An organic radical with 16 nuclei, in a field

An electron spin 1/2 has H = 200 Sᶻ + Σ A S·I (model values, MHz) with 1 × ³¹P (I = 1/2, A = 40), 2 × ¹⁹F (I = 1/2, A = 20), 9 × ¹H (I = 1/2, A = 15), 2 × ¹⁹F (I = 1/2, A = 8) and 2 × ¹H (I = 1/2, A = 2). Bound the lowest energy E at M = Sᶻ + Σ Iᶻ = −11/2, −1/2 and 5/2.

Bounds are rounded outwards (lower ones down, upper ones up), and the pieces' minima and the coefficients in Hψ/ψ are rounded down. Gains and percentages come from the printed bounds.

A star of bonds has no sign problem, so by Perron–Frobenius each group's total spin K is maximal in the lowest state, K = (1/2, 1, 9/2, 1, 1). Give each a piece A S·K + βSᶻ − μm, with m = Sᶻ + Kᶻ. These sum to H − μM if Σβ = 200 + 4μ, and then E ≥ μM + the sum of their minima. Their lower Breit–Rabi levels are −A/4 − μm − ½√(A²(K+½)² + 2Aβm + β²), or AK/2 ± β/2 − μm in the stretched states m = ±(K+½). With μ = 0, β = (87, 51, 37, 20, 5) gives E ≥ −57.878 − 38.620 − 57.215 − 15.267 − 3.817 = −172.797 at every M.

Barta's bound is E ≥ min Hψ/ψ for any ψ > 0, with the off-diagonal elements made negative. View a group as 2K qubits with n up, and take ψ = Π zⁿ. To the diagonal energy, flip-flops add −Σ|A|z(2K − n)/2 with the electron up, and −Σ|A|n/(2z) with it down.

M = −11/2. The basis state Sᶻ = −1/2, Kᶻ = (1/2, 1, −9/2, −1, −1) gives E ≤ −(200 + 40×1/2 + 20×1 − 15×9/2 − 8×1 − 2×1)/2 = −81.25. With μ = −10.6 the minima are:
  A = 40, β = 33, at m = 0: −10 − ½√(40² + 33²) ≥ −35.928
  A = 20, β = 33.4, at m = −1/2: −5 − 5.3 − ½√(30² − 668 + 33.4²) ≥ −28.655
  A = 15, β = 97.3, at m = −4: −3.75 − 42.4 − ½√(75² − 11676 + 97.3²) ≥ −75.375
  A = 8, β = 2.3, at m = −3/2 (stretched): 4 − 1.15 − 15.9 ≥ −13.050
  A = 2, β = −8.4, at m = −1/2: −0.5 − 5.3 − ½√(3² + 16.8 + 8.4²) ≥ −10.709
So E ≥ −35.928 − 28.655 − 75.375 − 13.050 − 10.709 + 58.3 = −105.417. With z = (2.5, 1.6, 0.87, 0.33, 1), Hψ/ψ is at least:
  electron up, Σn = 2: −104.115 + 70n₁ + 26n₂ + 14.025n₃ + 5.32n₄ + 2n₅, least at (0, 0, 0, 0, 2): −100.115
  electron down, Σn = 3: −41.25 − 28n₁ − 16.25n₂ − 16.121n₃ − 16.122n₄ − 2n₅, least at (1, 2, 0, 0, 0): −101.75
So E ≥ −101.75 by Barta. Diagonalizing 41 states certifies [−91.1419, −91.1418], with ⟨Kᶻ⟩ ≈ (0.31, −0.20, −3.24, −0.96, −1.00).

M = −1/2. The basis state Sᶻ = −1/2, Kᶻ = (1/2, 1, 1/2, −1, −1) gives E ≤ −(200 + 40×1/2 + 20×1 + 15×1/2 − 8×1 − 2×1)/2 = −118.75. With μ = −6.2 the minima are:
  A = 40, β = 45, at m = 0: −10 − ½√(40² + 45²) ≥ −40.104
  A = 20, β = 23, at m = −1/2: −5 − 3.1 − ½√(30² − 460 + 23²) ≥ −23.665
  A = 15, β = 95, at m = 0: −3.75 − ½√(75² + 95²) ≥ −64.269
  A = 8, β = 16, at m = −1/2: −2 − 3.1 − ½√(12² − 128 + 16²) ≥ −13.347
  A = 2, β = −3.8, at m = −3/2 (stretched): 1 + 1.9 − 9.3 ≥ −6.400
So E ≥ −40.104 − 23.665 − 64.269 − 13.347 − 6.400 + 3.1 = −144.685. With z = (2.7, 2.7, 2.5, 1, 1), Hψ/ψ is at least:
  electron up, Σn = 7: −245.5 + 74n₁ + 37n₂ + 26.25n₃ + 8n₄ + 2n₅, least at (0, 0, 3, 2, 2): −146.75
  electron down, Σn = 8: −41.25 − 27.408n₁ − 13.704n₂ − 10.5n₃ − 8n₄ − 2n₅, least at (1, 2, 5, 0, 0): −148.566
So E ≥ −148.566 by Barta. Diagonalizing 108 states certifies [−129.959, −129.958], with ⟨Kᶻ⟩ ≈ (0.42, 0.62, 0.78, −0.87, −1.00).

M = 5/2. The basis state Sᶻ = −1/2, Kᶻ = (1/2, 1, 7/2, −1, −1) gives E ≤ −(200 + 40×1/2 + 20×1 + 15×7/2 − 8×1 − 2×1)/2 = −141.25. With μ = −4 the minima are:
  A = 40, β = 64, at m = 0: −10 − ½√(40² + 64²) ≥ −47.736
  A = 20, β = 35, at m = 1/2: −5 + 2 − ½√(30² + 700 + 35²) ≥ −29.576
  A = 15, β = 64, at m = 2: −3.75 + 8 − ½√(75² + 3840 + 64²) ≥ −53.976
  A = 8, β = 22, at m = −1/2: −2 − 2 − ½√(12² − 176 + 22²) ≥ −14.631
  A = 2, β = −1, at m = −3/2 (stretched): 1 + 0.5 − 6 ≥ −4.500
So E ≥ −47.736 − 29.576 − 53.976 − 14.631 − 4.500 − 10 = −160.419. With z = (3.39, 3.7, 5.26, 1, 1), Hψ/ψ is at least:
  electron up, Σn = 10: −465.6 + 87.8n₁ + 47n₂ + 46.95n₃ + 8n₄ + 2n₅, least at (0, 0, 6, 2, 2): −163.9
  electron down, Σn = 11: −41.25 − 25.9n₁ − 12.703n₂ − 8.926n₃ − 8n₄ − 2n₅, least at (1, 2, 8, 0, 0): −163.964
So E ≥ −163.964 by Barta. Diagonalizing 102 states certifies [−147.517, −147.516], with ⟨Kᶻ⟩ ≈ (0.47, 0.90, 3.45, −0.85, −1.00).

Each bound's distance from the upper end of E's enclosure, relative to that end's gain below the basis state. The last two bounds optimize a log ψ that is quadratic in the n's:
M | gain | pieces | Barta | quadratic, lower | quadratic, upper
−11/2 | 9.8918 | 144% | 107% | −91.57 (4.3%) | −91.1322 (0.097%)
−1/2 | 11.208 | 131% | 166% | −130.71 (6.7%) | −129.946 (0.11%)
5/2 | 6.266 | 206% | 262% | −148.13 (9.8%) | −147.498 (0.29%)